Diffusion coefficient of an exclusion process whose hops depend on four neighbours

Each site of an infinite chain is empty (0) or holds a particle (1). Strings of adjacent sites change at these rates:
001000 ⇌ 000100: 1 both ways
001011 ⇌ 000111: 1 both ways
011001 ⇌ 010101: 1 both ways
011010 ⇌ 010110: 1 both ways
011011 ⇌ 010111: 5 both ways
101001 ⇌ 100101: 1 both ways
101010 ⇌ 100110: 1 both ways
101011 ⇌ 100111: 5 both ways
111000 ⇌ 110100: 1 both ways
111001 ⇌ 110101: 5 both ways
111010 ⇌ 110110: 5 both ways
111011 ⇌ 110111: 2 both ways
In equilibrium the sites are independent, and 0, 1 have probabilities 1/2, 1/2. Particles are conserved, so there is no gap: if nothing else is conserved, hydrodynamics predicts that a wave of small wave number k relaxes at the rate Dk². Bound the Green–Kubo coefficient D.

Bounds are rounded outwards (lower ones down, upper ones up). Percentages come from the printed bounds, and the one after “at least” is rounded down.

The density is 1/2, and the particle number's variance per site is χ = 1/4. By the Varadhan–Spohn formula, Dχ is the infimum of ΣPc(d + δG)². The sum is over the forward moves, of probability P, rate c and particle displacement d, and δG is the change in any weighted count G of local patterns. G = 0 gives Dχ ≤ (1/64) + (1/64) + (1/64) + (1/64) + (1/64)(5) + (1/64) + (1/64) + (1/64)(5) + (1/64) + (1/64)(5) + (1/64)(5) + (1/64)(2) = 29/64, so D ≤ 29/16.

Upper bounds. Let N count a pattern, with * for any site. Scaling one count optimally removes b²/A, where b = ΣPc·d·δG and A = ΣPc·δG². For G = N(1*111) − N(111*1), the flux Pc splits by (d, δG) as (1, −1): 57/512, (1, 0): 271/1024, (1, 1): 19/256, (1, 2): 3/1024. The distinct gains from a pattern of up to 5 sites that contains no 0, alone or less its mirror image:
G | b | A | D ≤
N(1**11) | 1/256 | 97/256 | 1.813
N(1*111) | −1/64 | 49/256 | 1.808
N(1**11) − N(11**1) | 1/128 | 105/512 | 1.812
N(1*111) − N(111*1) | −1/32 | 101/512 | 1.793
Together, N(1*111) − N(111*1), N(1**11) − N(11**1) and N(1*11) − N(11*1) have A = [[101,56,60], [56,105,−28], [60,−28,128]]/512 and b = (−1/32, 1/128, 0). The weights −A⁻¹b = (0.766, −0.576, −0.485) remove b·A⁻¹b, and give D ≤ 1.699.

Lower bounds. Take other reversible rates a, of either sign, on the same moves, such that forward minus backward rates in a window equal h(window less its last site) − h(window less its first). Then ΣPa·δG = 0 for every G, and Cauchy–Schwarz gives Dχ ≥ (ΣPad)²/Σ(Pa²/c).
With each rule padded to 6 sites, take a = −2 for 001000→000100, 3 for 001011→000111, 2 for 011001→010101, 3 for 011010→010110, 6 for 011011→010111, 2 for 101001→100101, 2 for 101010→100110, 5 for 101011→100111, 3 for 111000→110100, 5 for 111001→110101, 6 for 111010→110110, 9 for 111011→110111. Then h = −2[**1**] + 2[**1*1] + 2[**11*] + [**111] − 2[*1**1] − [*1*11] + 2[*11**] + [*111*] − 2[1**1*] + 2[1*1**] − [11*1*] + [111**], where brackets test a pattern. So Dχ ≥ (11/16)²/(1079/640), and D ≥ 1.121.

Optimizing over all patterns, or all such rates, within a window:
sites | independent choices of a | D ≥ | D ≤ | seconds
2 | – | – | 1.813 | <0.01
3 | – | – | 1.813 | <0.01
4 | – | – | 1.813 | <0.01
5 | – | – | 1.699 | 0.01
6 | 2 | 1.121 | 1.509 | 0.1
7 | – | – | 1.476 | 0.1
8 | 4 | 1.151 | 1.453 | 0.6
10 | 15 | 1.219 | – | 1

So 1.219 ≤ D ≤ 1.453, a width of 16% of the upper bound. The uncorrelated estimate G = 0 is too high by at least 24%. With the same rates at other densities (a on 8 sites, G on 7):
density | bound from G = 0 | D ≥ | D ≤
1/10 | 0.7229 | 0.6214 | 0.6577
1/4 | 0.7696 | 0.3556 | 0.5476
3/4 | 2.958 | 2.225 | 2.644
9/10 | 2.819 | 2.429 | 2.698